Dicke model of 10 + 4 qubits

Qubits with Pauli matrices X, Y, Z form groups of N = 10 and 4, and Σₛ sums over group s. They couple to an untruncated mode through q = a + a† and yₛ = ΣₛXᵢ/√Nₛ. In units of a's quantum,
H = a†a + 0.5Σ₁Zᵢ + 0.75Σ₂Zᵢ + 0.5qy₁ + 0.5qy₂.
Enclose the ground energy E over all spin sectors, and ⟨q²⟩.

Bounds are rounded outwards (lower ones down, upper ones up), and product states' energies are rounded up. Gaps come from the printed numbers.

With |A|² = A†A, a†a = |a − a†|²/4 + q²/4 − 1/2, so the commuting coordinates x = (q, y₁, y₂) have the potential xᵀKx/4, with K = [1, 1, 1; 1, 0, 0; 1, 0, 0]. The qubits' splittings are Δ = 1, 1.5. If each group were an oscillator (Holstein–Primakoff), the squared frequencies would be the eigenvalues of diag(1, 1, 1.5)(K + diag(0, 1, 1.5)), so z³ − 4.25z² + 3z + 1.5 = 0 and z ≈ −0.332, 1.44, 3.14. A negative root means that ⟨X⟩ = 0 is unstable at large N, so there is no estimate. A product state with ⟨X⟩ = 0.794, 0.809, and each mode in its best Gaussian state, gives E ≤ −9.0648. Ritz's method on 1705 permutation-symmetric states about ⟨X⟩ = 0 gives E ≤ −9.1391, a gain of C ≈ 0.0743.

From below, subtract |A|²/4 for one operator A on each mode and each qubit, as if the ground state were a Gaussian in x.
For a: A = (a − a†) + 0.8q + 0.86y₁ + 0.66y₂. Its commutator leaves (0.8 − 1)/2 = −0.1.
For a qubit of group 1: A = −icY + 1.29(X − y₁/√10) + (0.44q + 0.91y₁ − 0.22y₂)/√10. Its own X has the weight 1.29 + (0.91 − 1.29)/10 = 1.252, so c = 1/1.252 ≈ 0.79872 makes the commutator supply 0.5Z. In the sum over the group, Σ(X − y/√N)² = N − y² and its cross terms cancel, so the group costs 10(c² + 1.29²)/4 ≤ 5.7552.
For a qubit of group 2: A = −icY + 1.6(X − y₂/√4) + (0.39q − 0.25y₁ + 1.43y₂)/√4. Its own X has the weight 1.6 + (1.43 − 1.6)/4 = 1.5575, so c = 1.5/1.5575 ≈ 0.96308, and the cost is 4(c² + 1.6²)/4 ≤ 3.4876.
Let W's rows be the linear forms in x that end each A. What is left of K is
K + diag(0, 1.29², 1.6²) − WᵀW = [0.0143, 0.0091, 0.0111; 0.0091, 0.0339, −0.0099; 0.0111, −0.0099, 0.0311].
That is positive semidefinite, with the nonzero pivots 0.014, 0.028, 0.012, so E ≥ −0.1 − 5.7552 − 3.4876 = −9.3428.

With more digits, and with parts of W left out:
restriction | lower bound | gap/C | time
no x in the mode's A (adiabatic) | −9.565 | 5.7 | 10 ms
W diagonal | −10.428 | 17 | 10 ms
no q in the qubits' A | −9.448 | 4.2 | 10 ms
no y in the mode's A | −9.551 | 5.5 | 10 ms
no restriction | −9.3049 | 2.2 | 10 ms

Re-optimized squares give H + 0.05q² ≥ −8.6588 and H − 0.05q² ≥ −10.5057. Subtracting E ≤ −9.1391 and dividing shows 9.606 ≤ ⟨q²⟩ ≤ 27.332 in the ground state, where a's vacuum has 1.

With one thing changed, and C taken afresh in each row:
change | product state's ⟨X⟩ | its energy | oscillator estimate | E | gap/C
mode–qubit couplings × 0.25 | 0, 0 | −8.0000000 | −8.0145430 | [−8.0145221, −8.0145124] | 6.7e-4
× 0.5 | 0, 0 | −8.00000 | −8.06570 | [−8.06515, −8.06486] | 0.0045
× 0.75 | 0, 0 | −8.0000 | −8.2250 | [−8.2050, −8.1962] | 0.045
× 1.5 | 0.962, 0.966 | −16.058 | unstable | [−16.198, −16.073] | 8.3
× 2 | 0.988, 0.989 | −27.2497 | unstable | [−27.3365, −27.2550] | 15
each N × 4 | 0.794, 0.809 | −36.259 | unstable | [−36.499, −36.328] | 2.5
each N × 20 | 0.794, 0.809 | −181.297 | unstable | [−181.537, −181.364] | 2.6